BC₂¹⁶⁺ as an isosceles triangle with an apex of 40°, lowest π state: a lower bound from the local energy of a combination of Slater functions

An electron moves around these fixed nuclei, with positions (x, y, z) in bohr:
  1: charge 5 at (−1.16, 0, 0)
  2: charge 6 at (0.34, 0.55, 0)
  3: charge 6 at (0.34, −0.55, 0)
E is the lowest level that is odd in z. In atomic units, without the constant repulsion between the nuclei, H = −∇²/2 + V, where V is the sum over the nuclei of −(charge)/(distance from the nucleus). The lowest such state is χ = z times a positive function, as it has no nodes beyond those that its symmetry forces. Since ∇²χ = 0, ∇²(χf) = χΔf, where Δf = ∇²f + 2∇χ·∇f/χ.
A variational calculation with many Gaussians gives E ≈ −13.450 (computed). The task is to prove a lower bound without a basis set.

Terms that are alike share a coefficient, and are written as sums:
  Σ is over all the nuclei
  Σ_A is over nucleus 1
  Σ_B is over nuclei 2 and 3
  Σ_K is over the pair (2, 3), 1.1 apart
  Σ_L is over the pairs (1, 2) and (1, 3), 1.6 apart
  Σ_T is over the triple (1, 2, 3)
Inside a sum, a, b and d are the electron's distances from the first, second and third nucleus. So |∇a| = 1 and Δa = 4/a, and c = ∇a·∇b is the cosine of the angle between the directions to the two nuclei. Also r² = x² + y² + z².

For a positive function P, which may have cusps but no kink across a surface, the local energy of φ = χP is
  W = Hφ/φ = V − ΔP/(2P).
For any state ψ of this symmetry, integration by parts gives ⟨ψ|H − W|ψ⟩ = ∫|∇ψ − ψ∇φ/φ|²/2 ≥ 0, so E ≥ inf W (Barta's inequality). If P is a linear combination of fixed functions, W ≥ a given bound is one linear constraint on the coefficients for each point, so the best bound comes from linear programs, and needs no integrals. Only a few constraints are active. Adding a multiple of f to P changes W at the rate ((V − W)f − Δf/2)/P. The sum of these rates, weighted by the active constraints' Lagrange multipliers, is the rate at which the best bound starts to change, so it gives the coefficient's sign. The exception is an f that outgrows P far away, as a negative coefficient would then make P negative. Limits are for ε → 0⁺. Where W diverges, the constraint is that its leading coefficient is not negative, and the rates are those of that coefficient. The rates use the printed coefficients. Multipliers and optimized values are only computed. The multipliers add up to 1, apart from those where W diverges, and negligible ones are left out. “Proved” means that P > 0 and W ≥ the bound were verified for all configurations by interval arithmetic on boxes, with 1/r as a coordinate far away, and with each pole bounded through its coefficient. Proved bounds are rounded down, and the gaps and their percentages come from the bounds and E as printed.

Far away, W tends to −k²/2 if P falls off as exp(−kr), so the bound can only approach E if k ≤ √(−2E) ≈ 5.19. Start with equal orbitals on all the nuclei, P = Σ(exp(−5a)). At a nucleus, W has a pole with coefficient 10/P minus the charge. For one nucleus of each kind:
  nucleus 1: P ≈ 1.001, coefficient 4.990
  nucleus 2: P ≈ 1.004, coefficient 3.960
No pole is negative, and E ≥ −20.9 is proved, which leaves a gap of 7.5 to the computed E. W is lowest at (−0.3, 0, 0), 0.84 from nuclei 2 and 3, which is constraint (1).

Each new term comes from a scan of simple ones, with exponents and constants sized from the variational calculation. Every candidate in turn is added, with all the coefficients roughly optimized, and is set aside if that fails or makes them very large. One of the rest is picked by how close its bound comes to the computed E, with a penalty for a long formula. The other candidates shown are sampled afterwards, favouring those that gain, but leaving out any that beat it or nearly tie. Pairs of the candidates shown are tried too, though some may be skipped. A pair is kept only if it looks clearly better than those tried that include the term picked and have no tiny coefficient. The search also tries dropping a term that it added earlier. These tries are reported only when they are adopted.

Round 1. About 70 candidates are tried for a term βf, including these:
  f = x exp(−5√(1 + r²))/(1 + r²), Δf = (−35x/((1 + r²)√(1 + r²)) − 14x/(1 + r²)² + 25r²x/(1 + r²)² + 25r²x/((1 + r²)²√(1 + r²)) + 8r²x/(1 + r²)³) exp(−5√(1 + r²)).
  f = Σ_K((a + b)² exp(−2.5a − 2.5b)), Δf = Σ_K((8(a + b)/a − 10(a + b)²/a + 8(a + b)/b − 10(a + b)²/b + 4(1 + c) − 20(1 + c)(a + b) + 12.5(1 + c)(a + b)²) exp(−2.5a − 2.5b)). It outgrows P far away, so β ≥ 0.
  f = Σ_K(ab exp(−2.5a − 2.5b)), Δf = Σ_K((4a/b + 4b/a − 5a(3 + c) − 5b(3 + c) + 2c + 12.5ab(1 + c)) exp(−2.5a − 2.5b)). It outgrows P far away, so β ≥ 0.
  f = exp(−10√(0.5 + r²)), Δf = (100r²/(0.5 + r²) + 10r²/((0.5 + r²)√(0.5 + r²)) − 50/√(0.5 + r²)) exp(−10√(0.5 + r²)).
  f = Σ_T((a + b + d) exp(−1.7a − 1.7b − 1.7d)).
Two more from the sample are left out, because their weighted sums of rates are unreliable.
With all the coefficients optimized again:
  f | rate at (1) | best β | bound
  x exp(−5√(1 + r²))/(1 + r²) | −0.75 | −1.3 | −20.2
  Σ_K((a + b)² exp(−2.5a − 2.5b)) | 5.6 | 0.33 | −19.7
  Σ_K(ab exp(−2.5a − 2.5b)) | 1.6 | 7.3 | −18.2
  exp(−10√(0.5 + r²)) | 0.26 | 31 | −19.0
  Σ_T((a + b + d) exp(−1.7a − 1.7b − 1.7d)) | 7.6 | 17 | −16.0
Keep Σ_T((a + b + d) exp(−1.7a − 1.7b − 1.7d)), so that P = Σ(exp(−5a)) + β Σ_T((a + b + d) exp(−1.7a − 1.7b − 1.7d)).
With β = 17, E ≥ −16 is proved, which leaves a gap of 2.6.
At the optimum, the active constraint is:
  (1) (0.49, 0.16, 0), 0.42 from nucleus 2: multiplier 1

Round 2. About 70 candidates are tried for a term γf, including these:
  f = Σ_L(exp(−a − 4b)), Δf = Σ_L((−4/a − 16/b + 17 + 8c) exp(−a − 4b)).
  f = Σ_L(b² exp(−5a)), Δf = Σ_L((10 − 20b²/a + 25b² − 20bc) exp(−5a)). It outgrows P far away, so γ ≥ 0.
  f = Σ_A(a² exp(−5a)), Δf = Σ_A((10 − 40a + 25a²) exp(−5a)). It outgrows P far away, so γ ≥ 0.
  f = Σ_K(exp(−2.5a − 2.5b)), Δf = Σ_K((−10/a − 10/b + 12.5(1 + c)) exp(−2.5a − 2.5b)).
With all the coefficients optimized again:
  f | rate at (1) | best γ | bound
  Σ_L(exp(−a − 4b)) | −0.062 | −1.4 | −15.89
  Σ_L(b² exp(−5a)) | −0.0081 | no gain (meaning under about 1% of what is left to gain)
  Σ_A(a² exp(−5a)) | −0.015 | no gain
  Σ_K(exp(−2.5a − 2.5b)) | 0.84 | 4.1 | −14.45
Keep Σ_K(exp(−2.5a − 2.5b)), so that P = Σ(exp(−5a)) + β Σ_T((a + b + d) exp(−1.7a − 1.7b − 1.7d)) + γ Σ_K(exp(−2.5a − 2.5b)).
With γ = 4 and β = 6, E ≥ −14.46 is proved, which leaves a gap of 1.0.
At the optimum, the active constraint is:
  (1) (1.04, 0.67, 0.62), 0.94 from nucleus 2: multiplier 1

Round 3. About 70 candidates are tried for a term δf, including these:
  f = Σ_L(a² exp(−5b)), Δf = Σ_L((10 − 20a²/b + 25a² − 20ac) exp(−5b)). It outgrows P far away, so δ ≥ 0.
  f = Σ_K(exp(−5b)/(0.5 + a) + exp(−5a)/(0.5 + b)), Δf = Σ_K((−20/(a(0.5 + b)) + 25/(0.5 + b) − 4/(b(0.5 + b)²) + 10c/(0.5 + b)² + 2/(0.5 + b)³) exp(−5a) + (−20/(b(0.5 + a)) + 25/(0.5 + a) − 4/(a(0.5 + a)²) + 10c/(0.5 + a)² + 2/(0.5 + a)³) exp(−5b)).
  f = Σ_B(a exp(−5a)), Δf = Σ_B((4/a − 30 + 25a) exp(−5a)). It outgrows P far away, so δ ≥ 0.
  f = Σ_A(exp(−5a)), Δf = Σ_A((25 − 20/a) exp(−5a)).
  f = x exp(−5√(0.5 + r²))/(0.5 + r²), Δf = (−35x/((0.5 + r²)√(0.5 + r²)) − 14x/(0.5 + r²)² + 25r²x/(0.5 + r²)² + 25r²x/((0.5 + r²)²√(0.5 + r²)) + 8r²x/(0.5 + r²)³) exp(−5√(0.5 + r²)).
  f = Σ_L((a + b)² exp(−2.5a − 2.5b)), Δf = Σ_L((8(a + b)/a − 10(a + b)²/a + 8(a + b)/b − 10(a + b)²/b + 4(1 + c) − 20(1 + c)(a + b) + 12.5(1 + c)(a + b)²) exp(−2.5a − 2.5b)). It outgrows P far away, so δ ≥ 0.
With all the coefficients optimized again:
  f | rate at (1) | best δ | bound
  Σ_L(a² exp(−5b)) | 6.0 | 0.036 | −14.32
  Σ_K(exp(−5b)/(0.5 + a) + exp(−5a)/(0.5 + b)) | −0.27 | −0.66 | −14.21
  Σ_B(a exp(−5a)) | 1.1 | 1.4 | −14.02
  Σ_A(exp(−5a)) | −0.0017 | no gain
  x exp(−5√(0.5 + r²))/(0.5 + r²) | −0.0099 | −4.5 | −14.41
  Σ_L((a + b)² exp(−2.5a − 2.5b)) | 0.12 | 0.41 | −14.42
Keep Σ_B(a exp(−5a)), so that P = Σ(exp(−5a)) + β Σ_T((a + b + d) exp(−1.7a − 1.7b − 1.7d)) + γ Σ_K(exp(−2.5a − 2.5b)) + δ Σ_B(a exp(−5a)).
With δ = 1.4, γ = 5.7 and β = 8, E ≥ −14.03 is proved, which leaves a gap of 0.58.

So far, P = Σ(exp(−5a)) + 8 Σ_T((a + b + d) exp(−1.7a − 1.7b − 1.7d)) + 5.7 Σ_K(exp(−2.5a − 2.5b)) + 1.4 Σ_B(a exp(−5a))
gives E ≥ −14.03. The gap is 4.3% of the binding energy, −E.

The search went further, and tried other values of k. Those steps are left out, as each gained little or was not proved, but they did lead to a better bound. The best one proved is E ≥ −13.98, which leaves a gap of 0.53, and comes from
  P = Σ(exp(−5a)) + 10.1 Σ_T((a + b + d) exp(−1.7a − 1.7b − 1.7d)) + 7 Σ_K(exp(−2.5a − 2.5b)) + 1.2 Σ_B(a exp(−5a)) − 4z² exp(−5√(0.5 + r²))/(0.5 + r²).